Density-matrix bounds for triplet ethylenedione (OCCO) as the C1–O1 bond stretches, (8e, 8o)

The model geometry, chosen for the triplet, is linear, with these bond lengths in Å: C1–O1, C2–O2 1.19; C1–C2 1.29. From there C1–O1 is set to r = 1, 1.19, 1.4, 1.7 and 2 Å, the pieces moving rigidly. At each point H is the Coulomb Hamiltonian of 8 electrons in the 8 natural orbitals of a ³A₂ CASSCF/STO-3G solution, with 10 inner orbitals (8 a₁, 1 b₁, 1 b₂) kept full. This finite model is defined by its integrals in double precision, and its lower bounds say nothing about the continuum.

Orbitals at 1.19 Å (C2v labels; main atomic weights):
1 (a₁): σ(C1–O1); O1 2p 63%, C1 2p 23%
2 (b₁), 3 (b₂): π(C1–O1); O1 2p 58%, C1 2p 35%
4 (b₁), 5 (b₂): π*(C–O); O1 2p 31%, O2 2p 26%, C2 2p 23%
6 (b₁), 7 (b₂): π*(C–O, C–C); C2 2p 39%, C1 2p 39%
8 (a₁): σ*(C1–O1); C1 2s 38%, O1 2p 27%, C1 2p 21%

E(r) is H's lowest triplet eigenvalue, in millihartree (mEh) from −222.345 hartree. The correlation energy will mean its depth below Φ, the high-spin determinant of these orbitals with most weight in that state. How do the lower bounds hold up along this path, and what do they prove about its shape?

Energy bounds are rounded outwards (lower ones down, upper ones up). The gaps and percentages that follow come from the printed numbers.

⟨H⟩ is linear in the one- and two-electron density matrices (the moments), so its minimum under conditions that every state obeys is a lower bound, here certified in interval arithmetic. The minimizing moments are called the optimum. With annihilators a, occupations n = a†a and their total N, ⟨B†B⟩ ≥ 0 for any linear combination B of monomials aa (D), a†a† (Q) or a†a (G). For aaa (T1) or a†aa (T2), the three-electron terms cancel in ⟨B†B + BB†⟩ ≥ 0. With S_z = S = 1, the sum rules are ⟨X(N↑ − 5)⟩ = ⟨X(N↓ − 3)⟩ = ⟨XS₊⟩ = 0 for X = 1 or a†a.

Full CI gives the trial state Ψ (³A₂), which is numerically exact, so the gaps below are the lower bounds' own slack.
r | natural occupations | weight of Φ | correlation energy | E ≤
1 Å | 1.99 1.97 1.97 0.99 0.99 0.04 0.04 0.01 | 0.94 | 100 | 32.318
1.19 Å | 1.98 1.95 1.95 1.00 1.00 0.05 0.05 0.02 | 0.91 | 131 | −131.920
1.4 Å | 1.95 1.91 1.91 1.04 1.04 0.06 0.06 0.05 | 0.86 | 164 | −118.849
1.7 Å | 1.88 1.79 1.79 1.15 1.15 0.12 0.06 0.06 | 0.73 | 224 | −29.62
2 Å | 1.68 1.63 1.63 1.30 1.30 0.33 0.07 0.07 | 0.49 | 311 | 41.04
At 2 Å, Φ is a poor reference. It may lie well above the Hartree–Fock determinant, which would make the relative gaps there look smaller.

Lower bounds, with each gap as a share of the correlation energy:
r | DQ | DQG | DQG+T1 | DQG+T1+T2
1 Å | −358 (390%) | 26.34 (6.0%) | 29.38 (2.9%) | 31.951 (0.37%)
1.19 Å | −763 (482%) | −142.44 (8.0%) | −137.41 (4.2%) | −132.807 (0.68%)
1.4 Å | −1098 (597%) | −135.83 (10%) | −128.63 (6.0%) | −120.744 (1.2%)
1.7 Å | −1414 (618%) | −56.7 (12%) | −45.72 (7.2%) | −33.37 (1.7%)
2 Å | −1605 (529%) | 1.1 (13%) | 17.0 (7.7%) | 34.53 (2.1%)
mean seconds | 0.7 | 1.3 | 2.6 | 16

Next is the DQG optimum, uncertified. An eigenvalue is the least value of a condition's mean square over B with coefficients of norm 1 (– if above −10⁻⁵). At 1.7 Å and 2 Å another triplet is so close that the optimum may resemble a mixture of states.
r | DQG gap | largest difference from Ψ's occupations | T1 eigenvalue | T2 eigenvalue | gap closed by T1
1 Å | 5.978 | 0.0056 | −0.0029 | −0.0041 | 51%
1.19 Å | 10.52 | 0.011 | −0.0060 | −0.0086 | 48%
1.4 Å | 16.981 | 0.021 | −0.012 | −0.018 | 42%
1.7 Å | 27.08 | 0.056 | −0.023 | −0.034 | 41%
2 Å | 39.94 | 0.18 | −0.056 | −0.066 | 40%

At 1.19 Å, Ψ has the leading weights |22211000⟩ 0.907, |22200110⟩ 0.018, |21122000⟩ 0.0091 (digits are occupations of that point's natural orbitals, in order). The DQG optimum violates T1, for example on orbitals 1 [σ(C1–O1)], 2 [π(C1–O1)], 4 [π*(C–O)] and 8 [σ*(C1–O1)]. Take B₁ = a₄↓a₁↓a₁↑ and B₂ = a₈↑a₂↓a₁↓ (braces are anticommutators).
rounded mean of | Ψ | DQG
{B₁†, B₁} = n₁↑n₁↓n₄↓ + (1−n₁↑)(1−n₁↓)(1−n₄↓) = 1 − n₁↑ − n₁↓ − n₄↓ + n₁↑n₁↓ + n₁↑n₄↓ + n₁↓n₄↓ | 0.0270 | 0.0350
{B₂†, B₂} = n₁↓n₂↓n₈↑ + (1−n₁↓)(1−n₂↓)(1−n₈↑) | 0.0066 | 0.0030
{B₁†, B₂} = −[n₁↓ + (1−n₁↓)]a†₁↑a†₄↓a₈↑a₂↓ = −a†₁↑a†₄↓a₈↑a₂↓ | −0.0107 | −0.0121
In the last column the cross term's size exceeds the Cauchy–Schwarz limit √(0.0350×0.0030) = 0.0102. For B = B₁ + 3B₂, ⟨B†B + BB†⟩ = 0.0350 + 9×0.0030 − 6×0.0121 = −0.0106, against 0.0222 in Ψ. Alone, this 2×2 block gains next to nothing.

That optimum also violates T2, for example on orbitals 1 [σ(C1–O1)], 4 [π*(C–O)], 6 [π*(C–O, C–C)] and 8 [σ*(C1–O1)]. Take B₁ = a†₄↓a₈↓a₁↑ and B₂ = a†₆↑a₈↑a₁↑.
rounded mean of | Ψ | DQG
{B₁†, B₁} = n₁↑(1−n₄↓)n₈↓ + (1−n₁↑)n₄↓(1−n₈↓) = n₄↓ − n₁↑n₄↓ + n₁↑n₈↓ − n₄↓n₈↓ | 0.0078 | 0.0071
{B₂†, B₂} = n₁↑(1−n₆↑)n₈↑ + (1−n₁↑)n₆↑(1−n₈↑) | 0.0021 | 0.0000
{B₁†, B₂} = −[n₁↑ + (1−n₁↑)]a†₆↑a†₈↓a₈↑a₄↓ = −a†₆↑a†₈↓a₈↑a₄↓ | 0.0012 | 0.0031
In the last column B₂ has a mean square of about zero, which by Cauchy–Schwarz leaves no room for such a cross term. For B = B₁ − 2B₂, ⟨B†B + BB†⟩ = 0.0071 + 4×0.0000 − 4×0.0031 = −0.0053, against 0.0114 in Ψ. Alone, this 2×2 block gains next to nothing.

At 2 Å, where the DQG gap is largest in mEh, Ψ has the leading weights |22211000⟩ 0.494, |21122000⟩ 0.203, |02211200⟩ 0.048. The DQG optimum violates T1, for example on orbitals 1 [σ(C1–O1)] and 6 [σ*(C1–O1)]. For B = a₆↓a₆↑a₁↓, {B†, B} = n₁↓n₆↑n₆↓ + (1−n₁↓)(1−n₆↑)(1−n₆↓) = 1 − n₁↓ − n₆↑ − n₆↓ + n₁↓n₆↑ + n₁↓n₆↓ + n₆↑n₆↓ has the mean 0.003 in Ψ, but −0.027 in that optimum. Alone, this inequality gives E ≥ 1.7, closing 1.5% of the gap.

That optimum also violates T2, for example on orbitals 2 [π(C1–O1)], 4 [π*(C1–O1)], 6 [σ*(C1–O1)] and 7 [π*(C1–C2, C2–O2)]. Take B₁ = a†₆↓a₇↑a₂↑ and B₂ = a†₆↓a₇↑a₄↑.
rounded mean of | Ψ | DQG
{B₁†, B₁} = n₂↑(1−n₆↓)n₇↑ + (1−n₂↑)n₆↓(1−n₇↑) = n₆↓ − n₂↑n₆↓ + n₂↑n₇↑ − n₆↓n₇↑ | 0.023 | 0.012
{B₂†, B₂} = n₄↑(1−n₆↓)n₇↑ + (1−n₄↑)n₆↓(1−n₇↑) | 0.013 | −0.002
{B₁†, B₂} = [(1−n₆↓)n₇↑ − n₆↓(1−n₇↑)]a†₂↑a₄↑ = −(n₆↓ − n₇↑)a†₂↑a₄↑ | 0.012 | 0.022
The last column's −0.002 for B₂ is already impossible, and the cross term makes it worse. For B = B₁ − B₂, ⟨B†B + BB†⟩ = 0.012 − 0.002 − 2×0.022 = −0.034, against 0.012 in Ψ. Alone, this 2×2 block gives E ≥ 1.3, closing 0.5% of the gap.

One point's lower bound and another's upper bound enclose E(2 Å) − E(1.19 Å), which the trial energies put at 172.96.
conditions | at least | at most | width over that
DQG | 1.1 − (−131.920) = 133.02 | 41.04 − (−142.44) = 183.48 | 29%
DQG+T1 | 17.0 − (−131.920) = 148.92 | 41.04 − (−137.41) = 178.45 | 17%
DQG+T1+T2 | 34.53 − (−131.920) = 166.45 | 41.04 − (−132.807) = 173.847 | 4.3%
DQG+T1 proves that 1.19 Å is the lowest of these points in this orbital space, whereas DQG cannot rule out 1.4 Å.